Euler–Rayleigh sums for a confined well in two dimensions

(a) A particle in two dimensions is kept in r < 1, with ∂ψ/∂n = −4ψ at r = 1. It has H = p² − λv, with ħ = 1 and v = 1. Enclose the coupling λ₁ above which it has a negative level. Also bound the next such coupling λ₂ with the same symmetry.
(b) Enclose the coupling λ₁ above which it has a negative level with angular momentum ℓ = 1. The rest is as in (a).
(c) Enclose the coupling λ₁ above which it has a negative level with angular momentum ℓ = 2. The rest is as in (a).

Bounds are rounded outwards (lower ones down, upper ones up). Gaps and percentages come from the rounded numbers as printed.

(a) The lowest state f is radial. Here ∇²f = f″ + f′/r, with weight r. The wall sets f′(1) = −4f(1). The regular solution of −∇²f = λvf is Σ(−λ)ᵏfₖ, with f₀ = 1, and each rⁿ in vfₖ puts rⁿ⁺²/((n + 2)²) into fₖ₊₁. With cₖ = fₖ(1) + fₖ′(1)/4, Σ(−λ)ᵏcₖ is entire of order ½ and equals Π(1 − λ/λⱼ). Newton's identities give sₖ = Σλⱼ⁻ᵏ, and sₖ^(−1/k) < λ₁ < sₖ₋₁/sₖ.

Order 1:
  f₁ = r²/4
  c₁ = 3/8
  s₁ = c₁ = 3/8
so λ₁ ≥ 2.666.

Order 2:
  f₂ = r⁴/64
  c₂ = 1/32
  s₂ = c₁s₁ − 2c₂ = 9/64 − 1/16 = 5/64
so λ₁ ≥ 3.577 and λ₁ ≤ 4.8.

Order 3:
  f₃ = r⁶/2304
  c₃ = 5/4608
  s₃ = c₁s₂ − c₂s₁ + 3c₃ = 15/512 − 3/256 + 5/1536 = 1/48
so λ₁ ≥ 3.6342 and λ₁ ≤ 3.75.

Order 4:
  f₄ = r⁸/147456
  c₄ = 1/49152
  s₄ = c₁s₃ − c₂s₂ + c₃s₁ − 4c₄ = 1/128 − 5/2048 + 5/12288 − 1/12288 = 35/6144
so λ₁ ≥ 3.63995 and λ₁ ≤ 3.65715.

Order 5:
  f₅ = r¹⁰/14745600
  c₅ = 7/29491200
  s₅ = c₁s₄ − c₂s₃ + c₃s₂ − c₄s₁ + 5c₅ = 35/16384 − 1/1536 + 25/294912 − 1/131072 + 7/5898240 = 1537/983040
so λ₁ ≥ 3.64065 and λ₁ ≤ 3.64347.

So 3.64065 ≤ λ₁ ≤ 3.64347, a gap of 0.077% of λ₁ itself. Numerically (uncertified) λ₁ ≈ 3.640765. On the same scale the lower bounds 2.66600, 3.57700, 3.63420, 3.63995 and 3.64065 miss it by 27%, 1.8%, 0.18%, 0.022% and 0.0032%, and the upper bounds 4.80000, 3.75000, 3.65715 and 3.64347 by 32%, 3.0%, 0.45% and 0.074%.

Removing the first term from s₂, which works best, gives λ₂ ≥ (5/64 − 1/3.64347²)^(−1/2) ≥ 18.9, against about 21.2 (uncertified).

(b) Writing ψ = re^(iθ)f(r) makes f a radial function in 4 dimensions, with ∇²f = f″ + 3f′/r and weight r³. The wall sets f′(1) = −5f(1). The regular solution of −∇²f = λvf is Σ(−λ)ᵏfₖ, with f₀ = 1, and each rⁿ in vfₖ puts rⁿ⁺²/((n + 2)(n + 4)) into fₖ₊₁. With cₖ = fₖ(1) + fₖ′(1)/5, Σ(−λ)ᵏcₖ is entire of order ½ and equals Π(1 − λ/λⱼ).

Order 1:
  f₁ = r²/8
  c₁ = 7/40
  s₁ = c₁ = 7/40
so λ₁ ≥ 5.71.

Order 2:
  f₂ = r⁴/192
  c₂ = 3/320
  s₂ = c₁s₁ − 2c₂ = 49/1600 − 3/160 = 19/1600
so λ₁ ≥ 9.17 and λ₁ ≤ 14.74.

Order 3:
  f₃ = r⁶/9216
  c₃ = 11/46080
  s₃ = c₁s₂ − c₂s₁ + 3c₃ = 133/64000 − 21/12800 + 11/15360 = 443/384000
so λ₁ ≥ 9.534 and λ₁ ≤ 10.294.

Order 4:
  f₄ = r⁸/737280
  c₄ = 13/3686400
  s₄ = c₁s₃ − c₂s₂ + c₃s₁ − 4c₄ = 3101/15360000 − 57/512000 + 77/1843200 − 13/921600 = 227/1920000
so λ₁ ≥ 9.59 and λ₁ ≤ 9.758.

Order 5:
  f₅ = r¹⁰/88473600
  c₅ = 1/29491200
  s₅ = c₁s₄ − c₂s₃ + c₃s₂ − c₄s₁ + 5c₅ = 1589/76800000 − 443/40960000 + 209/73728000 − 91/147456000 + 1/5898240 = 22601/1843200000
so λ₁ ≥ 9.6003 and λ₁ ≤ 9.6421.

So 9.6003 ≤ λ₁ ≤ 9.6421, a gap of 0.44% of λ₁ itself. Numerically (uncertified) λ₁ ≈ 9.60317. On the same scale the lower bounds 5.7100, 9.1700, 9.5340, 9.5900 and 9.6003 miss it by 41%, 4.5%, 0.72%, 0.14% and 0.030%, and the upper bounds 14.7400, 10.2940, 9.7580 and 9.6421 by 53%, 7.2%, 1.6% and 0.41%.

Removing the first term from s₂, which works best, gives λ₂ ≥ (19/1600 − 1/9.6421²)^(−1/2) ≥ 29.8, against about 35.6 (uncertified).

(c) Writing ψ = r²e^(2iθ)f(r) makes f a radial function in 6 dimensions, with ∇²f = f″ + 5f′/r and weight r⁵. The wall sets f′(1) = −6f(1). The regular solution of −∇²f = λvf is Σ(−λ)ᵏfₖ, with f₀ = 1, and each rⁿ in vfₖ puts rⁿ⁺²/((n + 2)(n + 6)) into fₖ₊₁. With cₖ = fₖ(1) + fₖ′(1)/6, Σ(−λ)ᵏcₖ is entire of order ½ and equals Π(1 − λ/λⱼ).

Order 1:
  f₁ = r²/12
  c₁ = 1/9
  s₁ = c₁ = 1/9
so λ₁ ≥ 9.

Order 2:
  f₂ = r⁴/384
  c₂ = 5/1152
  s₂ = c₁s₁ − 2c₂ = 1/81 − 5/576 = 19/5184
so λ₁ ≥ 16.5 and λ₁ ≤ 30.4.

Order 3:
  f₃ = r⁶/23040
  c₃ = 1/11520
  s₃ = c₁s₂ − c₂s₁ + 3c₃ = 19/46656 − 5/10368 + 1/3840 = 173/933120
so λ₁ ≥ 17.53 and λ₁ ≤ 19.77.

Order 4:
  f₄ = r⁸/2211840
  c₄ = 7/6635520
  s₄ = c₁s₃ − c₂s₂ + c₃s₁ − 4c₄ = 173/8398080 − 95/5971968 + 1/103680 − 7/1658880 = 2719/268738560
so λ₁ ≥ 17.73 and λ₁ ≤ 18.325.

So 17.730 ≤ λ₁ ≤ 18.325, a gap of 3.3% of λ₁ itself. Numerically (uncertified) λ₁ ≈ 17.7913. On the same scale the lower bounds 9.000, 16.500, 17.530 and 17.730 miss it by 49%, 7.3%, 1.5% and 0.34%, and the upper bounds 30.400, 19.770 and 18.325 by 71%, 11% and 3.0%.

Removing the first term from s₂, which works best, gives λ₂ ≥ (19/5184 − 1/18.325²)^(−1/2) ≥ 38.1, against about 52.9 (uncertified).